Stretching zero-point energy of ArHKr⁺

Consider the 2 bonds of ArHKr⁺, leaving out all other motion: 1 is Ar–H (1.639 Å, a = 1.79 Å⁻¹); 2 is Kr–H (1.592 Å, a = 1.8 Å⁻¹). With Δrᵢ a bond's extension and aᵢ its Morse parameter, let xᵢ = aᵢΔrᵢ ∈ ℝ, pᵢ = −i∂/∂xᵢ and yᵢ = 1 − exp(−xᵢ). Wilson's kinetic matrix and B3LYP/def2-TZVPP force constants, rounded and without couplings under 0.4%, give symmetric matrices g and f. In cm⁻¹, H = p·gp + y·fy, with

p·gp = 54.95p₁² + 54.85p₂² − 107.8p₁p₂,
y·fy = 6276y₁² + 12970y₂² + 12150y₁y₂.

Bound its lowest eigenvalue E. All claims are about this model, not about experiment.

Bounds, including any figure marked "at least" or "at most", are rounded outwards (lower ones down, upper ones up); within lower bounds, ε and d·η/2 are rounded up, and the bonds' energies down, while the full N is shrunk slightly. The percentages below come from the printed numbers.

Uncoupled, each bond would be a Morse oscillator with energy √(gᵢᵢfᵢᵢ) − gᵢᵢ/4, in all 573.516 + 829.735 = 1403.251. Since |2gᵢⱼpᵢpⱼ| ≤ ε(gᵢᵢpᵢ² + gⱼⱼpⱼ²) for ε = |gᵢⱼ|/√(gᵢᵢgⱼⱼ), and likewise for f, paying for the cross terms leaves the shares (0.018, 0.018) of the gᵢᵢ and (0.326, 0.326) of the fᵢᵢ. So E ≥ 44.73 + 64.36 = 109.09, and with one quantum in bond 1 the next level is at least 197.09.

Completing a square with any vector field F(x) gives p·gp ≥ div F − F·g⁻¹F. Take F = N(y − η) for a matrix N with diagonal d, so that div F = Σdᵢ(1 − yᵢ), and put η = f⁻¹d/2. What remains is a quadratic form, and

E ≥ tr N − d·η/2 whenever f − Nᵀg⁻¹N ⪰ 0.

For N = diag(98.9, 151.6) that matrix has the pivots 1340, 1.28, and E ≥ 250.5 − 0.50. The choice N = √(gf) makes the matrix vanish. Its trace is half the sum of the harmonic frequencies 223.1, 1247.3, which before their rounding is at least 735.21. It has d = (118.33, 616.88) and η = (−0.0249, 0.0354), whose unrounded values give d·η/2 ≤ 9.46. A rounded version that passes the test exactly is N = [118.33, −496.81; −6.89, 616.87], which gives 725.7.

From above, take the product of exp(−bᵢ(1 − mᵢ)xᵢ + bᵢyᵢ), with b = (10.69, 15.38) and means ⟨y⟩ = m = (0.028, 0.0194). Its energy is 699.10 (kinetic) + 698.80 (variances) + 16.40 (m·fm). Ritz's method multiplies it by polynomials in y. Each distance below is to the best opposite bound, 725.75 or 748.8, relative to the anharmonic correction 9.46.

method | bound | distance | time
N diagonal | ≥ 250.00 | 5270% | 20 ms
N full (4 entries) | ≥ 725.75 | 244% | 2 ms
degree 0 (1 function) | ≤ 1414.3 | 7280% | 10 ms
degree 2 (6 functions) | ≤ 1017.4 | 3080% | 10 ms
degree 4 (15 functions) | ≤ 900.8 | 1850% | 10 ms
degree 6 (28 functions) | ≤ 847.1 | 1280% | 10 ms
degree 8 (45 functions) | ≤ 808.2 | 872% | 10 ms
degree 12 (91 functions) | ≤ 772.6 | 495% | 10 ms
degree 16 (153 functions) | ≤ 759.6 | 358% | 20 ms
degree 24 (325 functions) | ≤ 751.2 | 269% | 30 ms
degree 40 (861 functions) | ≤ 748.8 | 244% | 50 ms

Temple's inequality cannot start, since 197.09 is 552 below the trial energy. So 725.75 ≤ E ≤ 748.8 for ArHKr⁺, and the uncoupled value is too high by at least 650.

Relative to the diagonal, bonds 1 and 2 are coupled by −0.982 in g and 0.673 in f, and their y's have correlation −0.875 in the Ritz state. Ignoring it costs at most 500 from below (N diagonal) and at most 690 from above (a product).

Gaps and ratios use the printed bounds unless stated. Intermediate decimals and uncertified values are each rounded from full precision. The final lower bound is that of the full N, kept to eight decimals. The rounded N that is printed proves less.